Ground state of 7 logarithmic charges on the real line beside 1 fixed charge

7 classical unit charges move on the real line, with the pair energy −ln|x − x′|. Each also has the energy U(x) = x²/2 − (1/2)x − 5 ln|x|, from a displaced harmonic trap and a charge 5 fixed at 0. Find the lowest energy E₀, and how many charges lie on each side of 0.

Bounds, including the cost of any other n, are rounded outwards (lower ones down, upper ones up). Gaps come from the printed bounds.

With the order fixed, and the number n of charges left of 0, every term is convex, so the energy lies above its tangent plane and a stationary point is that sector's minimum. Following Stieltjes, let y = Π(x − x_i). The force on x_i from the other mobile charges is y″/(2y′), and must equal U′ = x − 1/2 − 5/x. So xy″ + (−2x² + x + 10)y′ vanishes at all 7 zeros of y, and is a multiple of y. The leading power fixes the factor as −14x + λ, with λ still free.

Moving −14xy to the left leaves a tridiagonal eigenvalue problem for λ:
1 ↦ 14x
x ↦ 12x² + x + 10
x² ↦ 10x³ + 2x² + 22x
x³ ↦ 8x⁴ + 3x³ + 36x²
x⁴ ↦ 6x⁵ + 4x⁴ + 52x³
x⁵ ↦ 4x⁶ + 5x⁵ + 70x⁴
x⁶ ↦ 2x⁷ + 6x⁶ + 90x⁵
x⁷ ↦ 7x⁷ + 112x⁶
The leading minors of λ minus this matrix, by the three-term recursion, are
λ
λ² − λ − 140
λ³ − 3λ² − 402λ + 280
λ⁴ − 6λ³ − 753λ² + 1846λ + 49560
λ⁵ − 10λ⁴ − 1145λ³ + 6106λ² + 209408λ − 314720
λ⁶ − 15λ⁵ − 1515λ⁴ + 14351λ³ + 495138λ² − 2137080λ − 19241600
λ⁷ − 21λ⁶ − 1785λ⁵ + 27041λ⁴ + 821232λ³ − 7306068λ² − 81806000λ + 228748800
λ⁸ − 28λ⁷ − 1862λ⁶ + 42896λ⁵ + 971305λ⁴ − 16269316λ³ − 141574436λ² + 1280096720λ + 2708876800

The last has 8 real roots. Each gives a y with a different n, as isolating its zeros in interval arithmetic shows, so every sector is covered. Σx and E use the unrounded zeros.
λ | Σx | zeros | n | E, at least
−32.159 | 19.579 | 1.022, 1.566, 2.121, 2.703, 3.325, 4.013, 4.83 | 0 | −15.9221
−21.917 | 14.458 | −2.589, 1.217, 1.829, 2.447, 3.097, 3.809, 4.649 | 1 | −23.4823
−11.845 | 9.423 | −3.026, −2.028, 1.458, 2.146, 2.839, 3.583, 4.451 | 2 | −27.5298
−1.831 | 4.416 | −3.342, −2.442, −1.636, 1.753, 2.529, 3.323, 4.23 | 3 | −28.265419
8.249 | −0.625 | −3.601, −2.751, −2.024, −1.338, 2.115, 3.005, 3.97 | 4 | −25.7548
18.513 | −5.756 | −3.827, −3.011, −2.325, −1.702, −1.107, 2.567, 3.647 | 5 | −19.9676
29.053 | −11.027 | −4.031, −3.24, −2.581, −1.991, −1.445, −0.925, 3.188 | 6 | −10.7819
39.937 | −16.468 | −4.221, −3.45, −2.811, −2.242, −1.722, −1.239, −0.783 | 7 | 2.0483
Each sector attains its E, so −28.265419 ≤ E₀ ≤ −28.265418, with n = 3. Any other n costs at least 0.73 more. For n = 3, y ≈ x⁷ − 4.416x⁶ − 19.36x⁵ + 88.27x⁴ + 105.0x³ − 509.7x² − 152.3x + 831.8.

Cluster bounds, for comparison. Averaging over all subsets of m charges, E is 42/(m(m − 1)) times the mean energy of a subset in the weaker field tU, with t = (m − 1)/6. The same equation gives a subset's minimum. The last column is the gap per pair, relative to the unit coupling.
m | t | best positions | minimum | factor | lower bound | gap
2 | 1/6 | −2.532, 3.146 | −2.15802 | 21 | −45.319 | 81%
3 | 1/3 | −2.568, 2.017, 3.873 | −5.27834 | 7 | −36.949 | 41%
4 | 1/2 | −3.164, −1.764, 2.262, 3.784 | −9.29852 | 7/2 | −32.545 | 20%
5 | 2/3 | −3.103, −1.885, 1.846, 2.916, 4.104 | −14.81537 | 21/10 | −31.113 | 14%
6 | 5/6 | −3.06, −1.968, 1.61, 2.445, 3.311, 4.308 | −20.90895 | 7/5 | −29.273 | 4.8%